Building the Kantorovich potential of three electrons on 11 sites of a triangular lattice

A finite lattice model has three electrons, at most one per site. Along two unit vectors at 60°, the sites are A (3,0), B (5,0), C (3,1), D (4,1), E (0,2), F (1,2), G (2,2), H (3,2), J (1,3), K (2,3), L (3,3):

      A   B
       C D
  E F G H
     J K L

The screened pair energy 100 exp(−r/2)/r is rounded to w = 61, 24, 18, 10, 7, 5, 5, 3 at squared distances r² = 1, 3, 4, 7, 9, 12, 13, 19. The mean occupations are ρ = A 0.3, B 0.3, C 0.3, D 0.4, E 0.2, F 0.2, G 0.3, H 0.3, J 0.3, K 0.2, L 0.2. A plan is a mixture of configurations (lists of occupied sites) with these means, and V is the least mean repulsion of any plan. No quantum state with these occupations has less.

The pair energies are
   B  C  D  E  F  G  H  J  K  L
A 18 61 24 10 18 24 18 10 10  7
B    24 61  3  5 10 18  5  7 10
C       61 10 24 61 61 18 24 18
D           5 10 24 61 10 18 24
E             61 18  7 24 10  5
F                61 18 61 24 10
G                   61 61 61 24
H                      24 61 61
J                         61 18
K                            61

Given any potential u on the sites, call a configuration's repulsion minus its sum of u its net energy. If c is the lowest of the 165 net energies, averaging gives V ≥ c + Σ u_i ρ_i. Start from the Fermi–Amaldi potential, 2/3 of Σ_{j≠i} w_ij ρ_j, rounded: u = A 39, B 35, C 71, D 56, E 26, F 53, G 72, H 72, J 48, K 62, L 44. The lowest are BFH, DFK, with c = 41 − 35 − 53 − 72 = −119, so V ≥ −119 + 160.5 = 41.5.

If every lowest configuration has at most k electrons in a set S, but ρ(S) > k, raising u on S by δ gains δ(ρ(S) − k), until a fuller configuration ties. Each step scans many sets for an S with a large gain. It lists the configurations that are lowest, then one that ties with them soonest and its present net energy. A site written twice counts double, and is raised by 2δ.
1. S = GJ has ρ = 0.6 but gets none from BFH, DFK. CJL has 1 there, at 54 − 71 − 48 − 44 = −109, so δ = 10. Now u = (39, 35, 71, 56, 26, 53, 82, 72, 58, 62, 44), c = −119, V ≥ 47.5.
2. S = AG has ρ = 0.6 but gets none from BFH, CJL, DFK. AHJ has 1 there, at 52 − 39 − 72 − 58 = −117, so δ = 2. Now u = (41, 35, 71, 56, 26, 53, 84, 72, 58, 62, 44), c = −119, V ≥ 48.7.
3. S = ABCDEHKL has ρ = 2.2 but gets 2 from AHJ, BFH, BGL, CJL, DEG, DFK. CEK has 3 there, at 44 − 71 − 26 − 62 = −115, so δ = 4. Now u = (45, 39, 75, 60, 30, 53, 84, 76, 58, 66, 48), c = −127, V ≥ 49.5.
4. S = ABCD has ρ = 1.3 but gets 1 from AHJ, BFH, BGL, CEK, CJL, DEG, DFK. BCJ has 2 there, at 47 − 39 − 75 − 58 = −125, so δ = 2. Now u = (47, 41, 77, 62, 30, 53, 84, 76, 58, 66, 48), c = −129, V ≥ 50.1.
5. S = ACFG has ρ = 1.1 but gets 1 from AHJ, BCJ, BCK, BFH, BGL, CEK, CJL, DEG, DFK. CFL has 2 there, at 52 − 77 − 53 − 48 = −126, so δ = 3. Now u = (50, 41, 80, 62, 30, 56, 87, 76, 58, 66, 48), c = −132, V ≥ 50.4.
6. S = ABCDDHL has ρ = 2.2 but gets at most 2 from AHJ, BCJ, BCK, BFH, BGL, CEK, CFL, CJL, DEG, DFK. ADG has 3 there, at 72 − 50 − 62 − 87 = −127, so δ = 5. Now u = (55, 46, 85, 72, 30, 56, 87, 81, 58, 66, 53), c = −142, V ≥ 51.4.
7. S = ABCDDEHHKLL has ρ = 3.1 but gets at most 3 from ADG, AHJ, BCJ, BCK, BFH, BGL, CFL, CJL, DEG, DFK. ADK has 4 there, at 52 − 55 − 72 − 66 = −141, so δ = 1. Now u = (56, 47, 86, 74, 31, 56, 87, 83, 58, 67, 55), c = −145, V ≥ 51.5.

The lowest configurations can now be mixed into ρ, and such a plan attains the bound:
probability | configuration | repulsion | sum of u
0.2 | BFH | 5 + 18 + 18 = 41 | 186
0.2 | CJL | 18 + 18 + 18 = 54 | 199
0.2 | DEG | 5 + 24 + 18 = 47 | 192
0.1 | ADG | 24 + 24 + 24 = 72 | 217
0.1 | ADK | 24 + 10 + 18 = 52 | 197
0.1 | AHJ | 18 + 10 + 24 = 52 | 197
0.1 | BCK | 24 + 7 + 24 = 55 | 200
Hence V = 0.2·41 + 0.2·54 + 0.2·47 + 0.1·72 + 0.1·52 + 0.1·52 + 0.1·55 = 51.5, which is 68.74 below the mean field, Σ_{i<j} w_ij ρ_i ρ_j = 120.24. Relative to that 68.74, the gap was 15% initially, 4.1% after step 2, 2.0% after step 4 and 0.15% after step 6.